Casimir bounds for Cr₉ as a centred wheel with 8 spokes

All 9 sites are Cr³⁺ (s = 3/2). H = Σ J Sᵢ·Sⱼ over 16 bonds (model values, cm⁻¹):
J = 12 on 1–2, 1–8, 1–9, 2–3, 2–9, 3–4, 3–9, 4–5, 4–9, 5–6, 5–9, 6–7, 6–9, 7–8, 7–9, 8–9
Bound E₀, the lowest of its 262,144 energies, by splitting H into solvable pieces.

Bounds are rounded outwards (lower ones down, upper ones up). Gaps, the slack and its shares come from the printed numbers.

If H is a sum of pieces, E₀ is at least the sum of their lowest eigenvalues. S(A) sums the spins on the sites A, so S(A)² = Σ s(s+1) + 2Σ Sᵢ·Sⱼ. Two such spins of sizes a and b, coupled to c (written a ⊗ b → c), have S(A)·S(B) = [c(c+1) − a(a+1) − b(b+1)]/2. Images are under the 16 symmetries generated by (2 8)(3 7)(4 6) and (1 2 3 4 5 6 7 8).

Minimizing each bond, E₀ ≥ −16×12×(3/2)×(3/2 + 1) = −720. That would need S₉·S(1…8) = −8×3.75 = −30, below its minimum −19.5.

A star is a site with some of its neighbours. A linear program shares the couplings among stars:
  6 S₉·S(1…8) ≥ −6×(3/2)×(12 + 1) = −117
  6 S₁·S(2,8,9) ≥ −6×(3/2)×(9/2 + 1) = −49.5 [8 images]
Pairs in several pieces get their full J: 2×6 = 12 on 1–2, 1–9 (and pairs equivalent by symmetry). So E₀ ≥ −117 − 8×49.5 = −513. No weights do better: ⟨Sᵢ·Sⱼ⟩ = −93/32 on 1–2, 1–8, 2–3, 3–4, 4–5, 5–6, 6–7, 7–8; −2.4375 on 1–9, 2–9, 3–9, 4–9, 5–9, 6–9, 7–9, 8–9 obeys all such inequalities at this energy. But it makes S(1,2,9)² = 11.25 + 2×(−93/32 − 2×2.4375) = −4.3125, below its minimum 0.75.

Adding triangles:
  3 S₁·S(2,8) ≥ −3×(3/2)×(3 + 1) = −18 [8 images]
  3 S(1,2,9)² ≥ 3×(1/2)×(3/2) = 2.25 [8 images]
Pairs in several pieces get their full J: 6 + 2×3 = 12 on 1–2; 2×6 = 12 on 1–9 (and pairs equivalent by symmetry). Subtract the squares' s(s+1) terms, 72×3.75 = 270. So E₀ ≥ −8×18 + 8×2.25 − 270 = −396. Bicliques such as S(1,3)·S(2,9) gain nothing.

S(A)², S(B)² and S(A)·S(B) commute, so mixed pieces are solvable too, bonded or not:
  (201/20) S₉·S(1…8) + (5/2) S(1…8)² is least at 3/2 ⊗ 3 → 3/2: (201/20)×(−6) + (5/2)×12 = −303/10
  −(3/2) S(1,2,3)·S(5,6,7) + (5/8) S(1,2,3)² + (5/8) S(5,6,7)² is least at 9/2 ⊗ 9/2 → 9: −(3/2)×(81/4) + (5/8)×(99/4) + (5/8)×(99/4) = 9/16 [4 images]
  −S(1,3)·S(5,6,7) + (3/20) S(1,3)² + (3/5) S(5,6,7)² is least at 3 ⊗ 5/2 → 11/2: −(15/2) + (3/20)×12 + (3/5)×(35/4) = −9/20 [8 images]
  (21/20) S₁·S(2,8,9) + (9/40) S(2,8,9)² is least at 3/2 ⊗ 7/2 → 2: (21/20)×(−27/4) + (9/40)×(63/4) = −567/160 [8 images]
  −(47/10) S(1,5)·S(3,7) + (7/4) S(1,5)² + (7/4) S(3,7)² is least at 3 ⊗ 3 → 6: −(47/10)×9 + (7/4)×12 + (7/4)×12 = −3/10 [2 images]
Pairs in several pieces get their full J: 5 + 2×5/4 + 2×6/5 + 2×21/20 = 12 on 1–2; 5 + 5/4 + 6/5 + 9/20 + 3/10 − 2×1 − 3/2 − 47/10 = 0 on 1–3; 5 − 2×1 − 2×3/2 = 0 on 1–4; 5 + 7/2 − 4×1 − 3×3/2 = 0 on 1–5; 201/20 + 21/20 + 2×9/20 = 12 on 1–9 (and pairs equivalent by symmetry). Subtract the squares' s(s+1) terms, (356/5)×(15/4) = 267. So E₀ ≥ −303/10 + 4×9/16 − 8×9/20 − 8×567/160 − 2×3/10 − 267 = −1638/5.

Any state's mean energy bounds E₀ from above. A collinear state with 2, 4, 6, 8 down frustrates 1–9, 3–9, 5–9, 7–9 and gives −12×27 + 4×27 = −216. In a coupled state Sᵢ acts as gᵢS(A) (projection theorem), with g = 1 at first. Joining A to B adds the energy K times the product S(A)·S(B), where K = Σ J gᵢgⱼ over the bonds between them:
  Align S(2,8) to 3: g = 1/2.
  Align S(3,5,7) to 9/2: g = 1/3.
  Align S(4,6) to 3: g = 1/2.
  S₁ with S(2,8), 3/2 ⊗ 3 → 3/2: product (3.75 − 3.75 − 12)/2 = −6, K = 2×12×(1/2) = 12, energy −72; g scales by (3.75 − 6)/3.75 = −3/5 and 8/5.
  S(1,2,8) with S(4,6), 3/2 ⊗ 3 → 9/2: product (24.75 − 3.75 − 12)/2 = 4.5, K = 0, energy 0; g scales by (3.75 + 4.5)/24.75 = 1/3 and 2/3.
  S(1,2,4,6,8) with S(3,5,7), 9/2 ⊗ 9/2 → 2: product (6 − 24.75 − 24.75)/2 = −21.75, K = 2×12×(4/15)×(1/3) + 4×12×(1/3)×(1/3) = 112/15, energy −162.4; g scales by 1/2 and 1/2.
  S(1…8) with S₉, 2 ⊗ 3/2 → 1/2: product (0.75 − 6 − 3.75)/2 = −4.5, K = 12×(−1/10) + 2×12×(2/15) + 5×12×(1/6) = 12, energy −54.
So E₀ ≤ −72 − 162.4 − 54 = −288.4, with S = 1/2.

method | certified E₀ | relative gap to −309.07
16 bonds | ≥ −720.00 | 133%
+ 279 stars | ≥ −513.00 | 66%
+ 8 triangles | ≥ −396.00 | 28%
+ 8 bicliques | ≥ −396.00 | 28%
23 pieces as above | ≥ −327.60 | 6.0%
best mixed pieces found (<0.1 s) | ≥ −327.50 | 6.0%
SDP, ⟨O†O⟩ ≥ 0 for O linear in the spins (5 moments, <0.1 s) | ≥ −405.01 | 31%
SDP, O quadratic (64 moments, 0.1 s) | ≥ −312.60 | 1.1%
collinear | ≤ −216.00 | 30%
coupled | ≤ −288.40 | 6.7%
matrix-product state (80 multiplets kept, S = 1/2, 0.5 s) | ≤ −309.07 | 0

Uncertified ⟨Sᵢ·Sⱼ⟩, averaged over images, in the matrix-product state (coupled state in brackets): −2.66 (−2.44) on 1–2, −0.56 (−0.56) on 1–9. The last split's slack, −309.07 + 327.6 = 18.53, divides among its pieces by how far their means in that state (from unrounded correlations) exceed their minima:
piece | mean | minimum | share with images
−S(1,3)·S(5,6,7) + 0.15 S(1,3)² + 0.6 S(5,6,7)² | 0.42 | −0.45 | 38%
−1.5 S(1,2,3)·S(5,6,7) + 0.625 S(1,2,3)² + 0.625 S(5,6,7)² | 2.16 | 0.5625 | 34%
−4.7 S(1,5)·S(3,7) + 1.75 S(1,5)² + 1.75 S(3,7)² | 1.06 | −0.3 | 15%
1.05 S₁·S(2,8,9) + 0.225 S(2,8,9)² | −3.25 | −567/160 | 13%
10.05 S₉·S(1…8) + 2.5 S(1…8)² | −30.225 | −30.3 | <0.5%